Two-electron density-matrix bounds for triplet Ti₂, (6e, 10o)

The bond length is set to 1.94 Å. H is the Coulomb Hamiltonian of 6 electrons in the 10 natural orbitals of a ³Ag CASSCF/def2-SVP solution, with 19 inner orbitals (6 ag, 2 b₂g, 2 b₃g, 5 b₁u, 2 b₂u, 2 b₃u) kept full. This finite model is defined by its integrals in double precision, and its lower bounds say nothing about the continuum.

Orbitals (D2h labels; main atomic weights):
1 (b₂u), 2 (b₃u): π; Ti 3d 97%
3 (ag): δ; Ti 3d 100%
4 (ag): σ; Ti 3d 97%
5 (b₂g), 6 (b₃g): π*; Ti 3d 96%
7 (b₁u): δ*; Ti 3d 99%
8 (b₁u): σ*; Ti 3d 95%
9 (b₁g): δ; Ti 3d 99%
10 (au): δ*; Ti 3d 100%

The determinant Φ with occupations |2211000000⟩ and unpaired spins up lies at −1696.2751 hartree. E is H's lowest triplet eigenvalue, in millihartree (mEh) from there, and −E will be called the correlation energy. How closely does each positivity condition bound E, and what does it forbid?

Energy bounds are rounded outwards (lower ones down, upper ones up). The gaps and percentages that follow come from the printed numbers, and are rounded down where marked ≥.

⟨H⟩ is linear in the one- and two-electron density matrices (the moments), so its minimum under conditions that every state obeys is a lower bound, here certified in interval arithmetic. The minimizing moments are called the optimum. With annihilators a, occupations n = a†a and their total N, ⟨B†B⟩ ≥ 0 for any linear combination B of monomials aa (D), a†a† (Q) or a†a (G). For aaa (T1) or a†aa (T2), the three-electron terms cancel in ⟨B†B + BB†⟩ ≥ 0. With S_z = S = 1, the sum rules are ⟨X(N↑ − 4)⟩ = ⟨X(N↓ − 2)⟩ = ⟨XS₊⟩ = 0 for X = 1 or a†a. They fix 6 ↑↑, 8 ↑↓ and 1 ↓↓ electron pairs, and 15, 48 and 28 hole pairs. The 1,016 distinct moments fill blocks of these sizes.
operators | Ag | B₁g | B₂g | B₃g | Au | B₁u | B₂u | B₃u
D, Q, ΔS_z = 0 | 14 | 12 | 12 | 12 | 12 | 14 | 12 | 12
D, Q, ΔS_z = ±1 | 2 | 6 | 6 | 6 | 6 | 7 | 6 | 6
G, ΔS_z = 0 | 28 | 24 | 24 | 24 | 24 | 28 | 24 | 24
G, ΔS_z = ±1 | 14 | 12 | 12 | 12 | 12 | 14 | 12 | 12
T1, ΔS_z = ±1/2 | 54 | 57 | 57 | 57 | 57 | 54 | 57 | 57
T1, ΔS_z = ±3/2 | 12 | 16 | 16 | 16 | 16 | 12 | 16 | 16
T2, ΔS_z = ±1/2 | 182 | 181 | 181 | 181 | 181 | 182 | 181 | 181
T2, ΔS_z = ±3/2 | 54 | 57 | 57 | 57 | 57 | 54 | 57 | 57

H couples Φ by V = 216 mEh to a function with occupations |2101101000⟩ that lies Δ = 515 above it, so those two alone reach about Δ/2 − √(V² + Δ²/4) = −79. Full CI (830 ³Ag functions) gives a state Ψ with the leading weights |2211000000⟩ 0.796, |2101101000⟩ 0.024, |1201011000⟩ 0.024, |2110100100⟩ 0.019, |1210010100⟩ 0.019, |1111110000⟩ 0.018 and occupations 1.839, 1.839, 0.930, 0.929, 0.131, 0.131, 0.092, 0.070, 0.030, 0.009. Another triplet lies only about 6.6 mEh higher, so an optimum may resemble a mixture of states more than Ψ. Ψ proves E ≤ −252.41 and is numerically exact, so a lower bound's gap to that is its own slack. Among cheaper upper bounds, CISD (89 functions) gives −204, CISDT (303 functions) gives −206 and CISDTQ (648 functions) gives −247.2, with excitations counted by orbital occupations.

In the ladder, Pauli caps each spin orbital at one electron. An eigenvalue is the least value of a condition's mean square over B with coefficients of norm 1, and the last column has those below −10⁻⁵ of the next two conditions, at each optimum.
conditions | E ≥ | gap | gap over −E | seconds | eigenvalues
D | −1821 | 1568.59 | 621% | 0.5 | Q −0.97, G −3.9
D+Pauli | −1813 | 1560.59 | 618% | 0.5 | Q −0.86, G −3.0
DQ | −1785 | 1532.59 | 607% | 0.5 | G −1.6, T1 −0.39
DG | −278.7 | 26.29 | 10% | 0.6 | Q −0.029, T1 −0.044
DQG | −278.5 | 26.09 | 10% | 0.7 | T1 −0.022, T2 −0.048
DQG+T1 | −276.8 | 24.39 | 9.7% | 1.3 | T2 −0.029
DQG+T2 | −258.22 | 5.81 | 2.3% | 12 | –
DQG+T1+T2 | −258.22 | 5.81 | 2.3% | 13 | –

The D+Pauli optimum violates Q, for example on orbitals 4 [σ] and 8 [σ*]. For B = a†₄↑a†₈↑, B†B = (1−n₄↑)(1−n₈↑) = 1 − n₄↑ − n₈↑ + n₄↑n₈↑ has the mean 0.005 in Ψ, but −0.769 in that optimum. In all, Q closes 1.8% of the D+Pauli gap. Imposing this inequality alone gives E ≥ −1807, or 21% of the gain from Q. All of Q on these 2 orbitals gives E ≥ −1799, or 50% of that gain.

The DQ optimum violates G, for example on orbitals 1, 2 [π]. For B = a†₁↑a₂↑, B†B = (1−n₁↑)n₂↑ = n₂↑ − n₁↑n₂↑ has the mean 0.056 in Ψ, but −0.757 in that optimum. In all, G closes 98% of the DQ gap. Imposing this inequality alone gains next to nothing. All of G on these 2 orbitals gives E ≥ −1782, or 0.2% of the gain from G.

The DG optimum violates Q, for example on orbitals 1, 2 [π], 5 [π*] and 9 [δ]. Take B₁ = a†₅↑a†₅↓, B₂ = a†₉↑a†₉↓, B₃ = a†₁↑a†₁↓ and B₄ = a†₂↑a†₂↓.
rounded mean of | Ψ | DG
B₁†B₁ = (1−n₅↑)(1−n₅↓) = 1 − n₅↑ − n₅↓ + n₅↑n₅↓ | 0.8957 | 0.8816
B₂†B₂ = (1−n₉↑)(1−n₉↓) = 1 − n₉↑ − n₉↓ + n₉↑n₉↓ | 0.9765 | 0.7652
B₃†B₃ = (1−n₁↑)(1−n₁↓) = 1 − n₁↑ − n₁↓ + n₁↑n₁↓ | 0.0339 | 0.0553
B₄†B₄ = (1−n₂↑)(1−n₂↓) = 1 − n₂↑ − n₂↓ + n₂↑n₂↓ | 0.0339 | 0.0553
B₁†B₂ = a₅↓a₅↑a†₉↑a†₉↓ = a†₉↑a†₉↓a₅↓a₅↑ | 0.0088 | 0.0263
B₁†B₃ = a₅↓a₅↑a†₁↑a†₁↓ = a†₁↑a†₁↓a₅↓a₅↑ | −0.0148 | −0.0203
B₁†B₄ = a₅↓a₅↑a†₂↑a†₂↓ = a†₂↑a†₂↓a₅↓a₅↑ | −0.1337 | −0.1572
B₂†B₃ = a₉↓a₉↑a†₁↑a†₁↓ = a†₁↑a†₁↓a₉↓a₉↑ | −0.0548 | −0.1154
B₂†B₄ = a₉↓a₉↑a†₂↑a†₂↓ = a†₂↑a†₂↓a₉↓a₉↑ | −0.0548 | −0.1154
B₃†B₄ = a₁↓a₁↑a†₂↑a†₂↓ = a†₂↑a†₂↓a₁↓a₁↑ | 0.0088 | −0.0087
For B = B₁ + B₂ + 3B₃ + 4B₄, the last column gives ⟨B†B⟩ = 0.8816 + 0.7652 + 9×0.0553 + 16×0.0553 + 2×0.0263 − 6×0.0203 − 8×0.1572 − 6×0.1154 − 8×0.1154 − 24×0.0087 = −0.1219, against 1.0229 in Ψ. In all, Q closes 0.8% of the DG gap. Imposing this 4×4 block alone gains next to nothing. All of Q on these 4 orbitals gains next to nothing.

The DQG optimum violates T1, for example on orbitals 1, 2 [π], 3 [δ], 6 [π*], 7 [δ*] and 9 [δ]. Take B₁ = a₉↑a₆↑a₃↑, B₂ = a₉↑a₇↑a₁↑ and B₃ = a₆↑a₂↑a₁↑ (braces are anticommutators).
rounded mean of | Ψ | DQG
{B₁†, B₁} = n₃↑n₆↑n₉↑ + (1−n₃↑)(1−n₆↑)(1−n₉↑) = 1 − n₃↑ − n₆↑ − n₉↑ + n₃↑n₆↑ + n₃↑n₉↑ + n₆↑n₉↑ | 0.059 | 0.087
{B₂†, B₂} = n₁↑n₇↑n₉↑ + (1−n₁↑)(1−n₇↑)(1−n₉↑) | 0.040 | 0.024
{B₃†, B₃} = n₁↑n₂↑n₆↑ + (1−n₁↑)(1−n₂↑)(1−n₆↑) | 0.005 | 0.008
{B₁†, B₂} = [n₉↑ + (1−n₉↑)]a†₃↑a†₆↑a₇↑a₁↑ = a†₃↑a†₆↑a₇↑a₁↑ | 0.044 | 0.048
{B₁†, B₃} = −[n₆↑ + (1−n₆↑)]a†₃↑a†₉↑a₂↑a₁↑ = −a†₃↑a†₉↑a₂↑a₁↑ | 0.003 | −0.032
{B₂†, B₃} = [n₁↑ + (1−n₁↑)]a†₇↑a†₉↑a₆↑a₂↑ = a†₇↑a†₉↑a₆↑a₂↑ | 0.003 | 0.001
For B = B₁ − B₂ + B₃, the last column gives ⟨B†B + BB†⟩ = 0.087 + 0.024 + 0.008 − 2×0.048 − 2×0.032 − 2×0.001 = −0.043, against 0.016 in Ψ. In all, T1 closes 6.5% of the DQG gap. Imposing this 3×3 block alone gains next to nothing. All of T1 on these 6 orbitals gains next to nothing.

The DQG optimum violates T2, for example on orbitals 3 [δ], 4 [σ], 7 [δ*], 9 [δ] and 10 [δ*]. Take B₁ = a†₄↓a₁₀↑a₇↑ and B₂ = a†₄↓a₉↑a₃↑.
rounded mean of | Ψ | DQG
{B₁†, B₁} = (1−n₄↓)n₇↑n₁₀↑ + n₄↓(1−n₇↑)(1−n₁₀↑) = n₄↓ − n₄↓n₇↑ − n₄↓n₁₀↑ + n₇↑n₁₀↑ | 0.003 | 0.073
{B₂†, B₂} = n₃↑(1−n₄↓)n₉↑ + (1−n₃↑)n₄↓(1−n₉↑) | 0.012 | 0.004
{B₁†, B₂} = [(1−n₄↓) + n₄↓]a†₇↑a†₁₀↑a₉↑a₃↑ = a†₇↑a†₁₀↑a₉↑a₃↑ | −0.003 | −0.036
In the last column the cross term's size exceeds the Cauchy–Schwarz limit √(0.073×0.004) = 0.017. For B = B₁ + 2B₂, ⟨B†B + BB†⟩ = 0.073 + 4×0.004 − 4×0.036 = −0.055, against 0.039 in Ψ. In all, T2 closes 78% of the DQG gap. Imposing this 2×2 block alone gains next to nothing. All of T2 on these 5 orbitals gives E ≥ −278.3, or 1.0% of the gain from T2.

The DQG+T1 optimum violates T2, for example on orbitals 1, 2 [π] and 6 [π*]. For B = a†₂↓a₆↑a₁↑, {B†, B} = n₁↑(1−n₂↓)n₆↑ + (1−n₁↑)n₂↓(1−n₆↑) = n₂↓ − n₁↑n₂↓ + n₁↑n₆↑ − n₂↓n₆↑ has the mean 0.008 in Ψ, but −0.008 in that optimum. In all, T2 closes 76% of the DQG+T1 gap. Imposing this inequality alone gains next to nothing. All of T2 on these 3 orbitals gains next to nothing.

The optima's moments, here and above, are uncertified. In this selection, n with no arrow counts both spins, and S is an orbital's spin.
rounded mean of | Ψ | DQG+T1+T2 | DQG+T1 | DQG | DQ
n₁, n₂ | 1.839 | 1.817 | 1.724 | 1.716 | 0.551
n₃ | 0.930 | 0.907 | 0.825 | 0.789 | 1.055
n₄ | 0.929 | 0.924 | 0.941 | 0.951 | 1.000
n₅, n₆ | 0.131 | 0.141 | 0.150 | 0.151 | 0.285
n₇ | 0.092 | 0.099 | 0.116 | 0.109 | 0.794
n₈ | 0.070 | 0.075 | 0.089 | 0.089 | 0.665
n₉ | 0.030 | 0.062 | 0.229 | 0.277 | 0.476
n₁₀ | 0.009 | 0.016 | 0.052 | 0.051 | 0.337
a†₆↑a†₆↓a₁↓a₁↑ | −0.134 | −0.140 | −0.157 | −0.155 | −0.150
a†₉↑a†₉↓a₁↓a₁↑ | −0.055 | −0.059 | −0.076 | −0.102 | −0.003
a†₇↑a†₇↓a₁↓a₁↑ | −0.026 | −0.026 | −0.029 | −0.023 | 0.016
S₃·S₄ | 0.214 | 0.203 | 0.137 | 0.123 | −0.621
S₁·S₆ | −0.049 | −0.048 | −0.053 | −0.054 | 0.005

So −258.22 ≤ E ≤ −252.41. CISD provably holds at least 204/278.5 ≥ 73.2% of the correlation energy by DQG, and 204/258.22 ≥ 79.0% by DQG+T1+T2.